Five protons and seven neutrons in the 0f7/2 shell with pairing and a quadrupole force: bounds on the lowest I = 2, T = 1 level

Five protons and seven neutrons occupy one j = 7/2 orbit, a finite basis of 16 states, as in the simplest model of ⁵²Mn on a ⁴⁰Ca core. In MeV,
H = −2 n₀ − 0.81 n₁ − 0.47 n₂ − 0.05 n₃ + 0.33 n₄ + 0.52 n₅ + 0.33 n₆ − 0.47 n₇,
where n_J counts the pairs of angular momentum J = 0, …, 7 (isospin 1 for even J, 0 for odd). The pair energies are those of a quadrupole–quadrupole attraction, rounded, with a further 1 MeV of attraction for J = 0. Bound E, the lowest of the three levels with total spin I = 2 and isospin T = 1.

Bounds are rounded outwards (lower ones down, upper ones up). Gaps and percentages come from the printed numbers.

⟨H⟩ depends only on the mean n_J ≥ 0, so minimizing it under any conditions that every state obeys bounds E from below. There are 12·11/2 = 66 pairs, so E ≥ 66·(−2) = −132. Written as a sum over pairs, T² fixes Y = n₀ + n₂ + n₄ + n₆ at T(T + 1)/2 + 3·12·10/8 = 46. Likewise I² fixes X = 2 n₁ + 6 n₂ + 12 n₃ + 20 n₄ + 30 n₅ + 42 n₆ + 56 n₇ at I(I + 1) + 12·10·j(j + 1) = 6 + 1890 = 1896. These sum rules give −58.36, at n₀ = 578/21, n₆ = 388/21 and n₇ = 20.

The square of the rank-k multipole operator (k = 2, …, 7) can't be negative. Recoupled into pairs, it is G_k = 12 + 2 Σ R_k(J) n_J ≥ 0, with R_k(J) = −8(−1)^J{7/2 7/2 J; 7/2 7/2 k} (a 6j symbol). The isovector one (k ≥ 1) is G′_k = 36 + 2 (Σ_(J even) − 3 Σ_(J odd)) R_k(J) n_J ≥ 0. The four holes form pairs too. In a channel of w = 2J + 1 (singlet) or 3(2J + 1) (triplet) states, reordering the operators counts h_J = n_J + w(1 − 2·12/16) ≥ 0 of them, so n₀ ≥ 3/2, n₁ ≥ 3/2, n₂ ≥ 15/2, n₃ ≥ 7/2, n₄ ≥ 27/2, n₅ ≥ 11/2, n₆ ≥ 39/2 and n₇ ≥ 15/2. The SO(5) quasi-spin Casimir gives n₀ = [(12 − v)(10 − v)/4 + t(t + 1) − 2]/8 at seniority v and reduced isospin t. State counting allows (v, t) = (2, 1) and (4, 1), with n₀ = 5/2 and 3/2, so n₀ ≤ 5/2.

Of these 22 inequalities the minimum violates 14. Each step imposes the violated one that raises the bound most. Only the closest runners-up are named, and bounds come from the unrounded minima.
1. Imposing n₀ ≤ 5/2 gives E ≥ −23.41, at n₀ = 5/2, n₂ ≈ 29.19, n₆ = 515/36 and n₇ = 20. In its place, G₇ (which was −43) would give −30.56, G₃ (which was −54) would give −31.24 and G′₃ (which was −64) would give −31.29.
2. Imposing n₅ ≥ 11/2 gives E ≥ −14.78, at n₀ = 5/2, n₂ = 227/9, n₅ = 11/2, n₆ = 329/18 and n₇ = 29/2. In its place, n₄ ≥ 27/2 would give −16.81, G′₁ (which was −100) would give −17.13 and G₇ (which was −20) would give −17.48.
3. Imposing n₄ ≥ 27/2 gives E ≥ −8.18, at n₀ = 5/2, n₂ = 611/36, n₄ = 27/2, n₅ = 11/2, n₆ = 469/36 and n₇ = 29/2. In its place, n₃ ≥ 7/2 would give −9.89.
4. Imposing n₃ ≥ 7/2 gives E ≥ −3.29, at n₀ = 5/2, n₂ = 457/36, n₃ = 7/2, n₄ = 27/2, n₅ = 11/2, n₆ = 623/36 and n₇ = 11. In its place, G′₁ (which was −64) would give −4.19.
5. G′₁ = 36 − (126 n₀ − 354 n₁ + 102 n₂ − 234 n₃ + 46 n₄ − 18 n₅ − 42 n₆ + 294 n₇)/63 is −24.6 there. Imposing G′₁ ≥ 0 gives E ≥ −1.75, at n₀ = 5/2, n₁ = 97/54, n₂ = 10, n₃ = 7/2, n₄ = 27/2, n₅ = 11/2, n₆ = 20 and n₇ = 497/54. In its place, G₇ (which was −5.2) would give −1.78.
Now all 22 hold. The linear program's multipliers give a certificate, in which no term after the first is negative in this sector. Using Σ n_J = 66,
H = −47/27 + (419/300) (5/2 − n₀) + (623/540) h₅ + (22/45) h₄ + (941/1350) h₃ + (301/4800) G′₁ + (3893/5400) (Y − 46) + (197/10800) (X − 1896) ≥ −47/27.
Leaving out one group at a time, the linear program falls to −4.67 without the hole pairs, to −2.64 without seniority and to −1.78 without the G′_k, and can spare the even-rank G_k or the odd-rank G_k.

Trial states in this sector bound E from above. One of greatest G₂, with n_J ≈ 2.05, 1.93, 9.25, 3.99, 14.16, 5.58, 20.53, 8.49, gives E ≤ 0.15. The best I = 2, T = 1 vector in 38 determinants (10 ms), with n_J ≈ 2.26, 1.78, 9.09, 4.04, 14.12, 5.75, 20.53, 8.43, gives E ≤ 0.04. The best vector's excess of 1.79 MeV over −1.75 comes from the certificate's terms (multiplier times value in the unrounded state), led by (301/4800)·7.44 for G′₁ (26%), (941/1350)·0.538 for h₃ (21%), (419/300)·0.243 for (5/2 − n₀) (19%), (22/45)·0.615 for h₄ (17%) and (623/540)·0.254 for h₅ (16%). The other 1% is rounding.

For O of the form a†a†a† (T1) or a†a†a (T2), the three-body terms of O†O + OO† ≥ 0 cancel, which leaves 37 matrix conditions on the n_J, of size ≤ 8. Step 5 violates six, above all T2 at rank 7/2 and isospin 1/2. That one implies −96 n₀ + 240 n₁ − 60 n₂ + 116 n₃ − 9 n₄ + 15 n₅ + 27 n₆ − 58 n₇ ≥ 0, where step 5 has −36, and this cut alone gives −1.67. With all 37, a minimum (uncertified) has n_J ≈ 2.50, 2.00, 9.63, 3.53, 13.55, 5.50, 20.32, 8.97.
conditions | E ≥ | gap | time
sum rules | −58.36 | 2374% | <1 ms
linear program | −1.75 | 73% | 2 ms
+ T1 | −1.75 | 73% | 20 ms
+ T2 | −1.51 | 63% | 40 ms
Gaps to the upper bound are shares of the 2.46 MeV of binding below 2.50, the mean energy of all T = 1 states. So −1.51 ≤ E ≤ 0.04 MeV, with the lower bound from the T2 row, whose own certificate isn't printed.

Adding ⟨H⟩ ≤ 0.04 and extremizing each n_J encloses its mean in the true lowest state.
J | linear program | + T1, T2
0 | 1.50 to 2.50 | 1.50 to 2.50
1 | 1.50 to 2.97 | 1.50 to 2.72
2 | 7.50 to 11.17 | 7.88 to 10.79
3 | 3.50 to 4.96 | 3.50 to 4.92
4 | 13.50 to 16.26 | 13.50 to 15.96
5 | 5.50 to 6.80 | 5.50 to 6.59
6 | 19.50 to 21.74 | 19.50 to 21.40
7 | 7.83 to 9.21 | 7.97 to 9.03